A strict-correlation bound on the ground state of three electrons hopping on 7 sites of a triangular lattice

A finite lattice model has three spin-½ electrons, at most two per site. Along two unit vectors at 60°, the sites are A (0,0), B (1,0), C (0,1), D (1,1), E (2,1), F (0,2), G (1,2):

  A B
   C D E
    F G

The Coulomb pair energy 60/r is rounded to w = 60, 35, 30, 23 at squared distances r² = 1, 3, 4, 7. A pair on one site has w = 90. A uniform field, adding 3 per unit of the first coordinate, gives the rounded site energies v = A 0, B 3, C 0, D 3, E 6, F 0, G 3. With n_i counting the particles on site i, the Hamiltonian is Ĥ = T + Σ v_i n_i + W, where W is the total repulsion and T hops with amplitude −t = −20 along the bonds AB, AC, BC, BD, CD, CF, DE, DF, DG, EG, FG. E₀ is its lowest eigenvalue.

Bounds are rounded outwards (lower ones down, upper ones up). Gaps come from the printed numbers.

The pair energies are
   A  B  C  D  E  F  G
A 90 60 60 35 23 30 23
B    90 60 60 35 35 30
C       90 60 30 60 35
D          90 60 60 60
E             90 35 60
F                90 60
G                   90

Upper bounds. Without hopping, the best configuration (list of occupied sites) is AEF, with repulsion 23 + 30 + 35 = 88 and site energy 6, so E₀ ≤ 94. A trial vector from diagonalizing 147 states of least |S_z| gives E₀ ≤ −20.54, with ⟨n⟩ = A 0.59, B 0.35, C 0.40, D 0.42, E 0.38, F 0.36, G 0.51 (rounding makes them total 3.01). Gaps are relative to the 114.54 that hopping gains.

Lower bounds. For any potential u, Ĥ = (T + Σ (v_i + u_i) n_i) + (W − Σ u_i n_i). The first part describes free fermions, and is at least the sum of its lowest filled levels, which are rounded down here. The second is classical, and is at least its minimum over the 77 configurations.
1. Take u = 0. The filled levels sum to −2·65.96 − 29.66 = −161.58. The classical minimum is 88, at AEF. So E₀ ≥ −73.58 (gap 46%).
2. Take u = −v, which leaves bare hopping. The filled levels sum to −2·67.89 − 31.86 = −167.64. The classical minimum is 88 + 6 = 94, at AEF. So E₀ ≥ −73.64 (gap 46%).
3. Take the mean field of the trial occupations, Σ_{j≠i} w_ij ⟨n_j⟩ + 45⟨n_i⟩, rounded and shifted: u = (0, 24, 32, 42, 5, 21, 13). The filled levels sum to −2·41.91 − 17.89 = −101.71. The classical minimum is 105 − 50 = 55, at BEF. So E₀ ≥ −46.71 (gap 23%).
4. Maximize over u, which is Kohn–Sham theory with the strictly correlated functional, and round: u = (0, 17, 32, 42, 5, 12, 5). The filled levels sum to −2·45.58 − 20.75 = −111.91. The classical minimum is 118 − 47 = 71, at ADE (tied with ADF, ADG, AEF, BCE, BCG, BEF and CDE). So E₀ ≥ −40.91 (gap 18%).

Before u is rounded, mixtures of the free ground states and of the classical minima share one density, A 0.60, B 0.38, C 0.37, D 0.36, E 0.31, F 0.40, G 0.58 (uncertified). The determinant of the filled levels is itself a trial state, with energy at most −15.9. The gap of 20.37 has two sources: the trial vector lies 3.72 above step 4's sum of levels and 16.65 above its classical minimum. Eight of the vector's likeliest configurations are
configuration | repulsion W | Σu | W − Σu above its minimum | probability
ADG | 35 + 23 + 60 = 118 | 47 | 0 | 0.069
AEF | 23 + 30 + 35 = 88 | 17 | 0 | 0.052
AFG | 30 + 23 + 60 = 113 | 17 | 25 | 0.050
ADF | 35 + 30 + 60 = 125 | 54 | 0 | 0.048
ACG | 60 + 23 + 35 = 118 | 37 | 10 | 0.046
ADE | 35 + 23 + 60 = 118 | 47 | 0 | 0.044
BCG | 60 + 30 + 35 = 125 | 54 | 0 | 0.035
ACE | 60 + 23 + 30 = 113 | 37 | 5 | 0.034

Changing the hopping, with u optimized anew and each gap relative to that hopping's gain:
t | E₀ ≥, with u = 0 | E₀ ≥, best u | E₀ ≤ | gap
1 | 83.0 | 93.113 | 93.719 | 216%
3 | 67.9 | 85.82 | 91.18 | 190%
10 | 10.0 | 37.29 | 55.71 | 48%
20 | −73.6 | −40.91 | −20.54 | 18%
30 | −157.4 | −122.31 | −101.49 | 11%
100 | −743.9 | −705.55 | −683.80 | 2.8%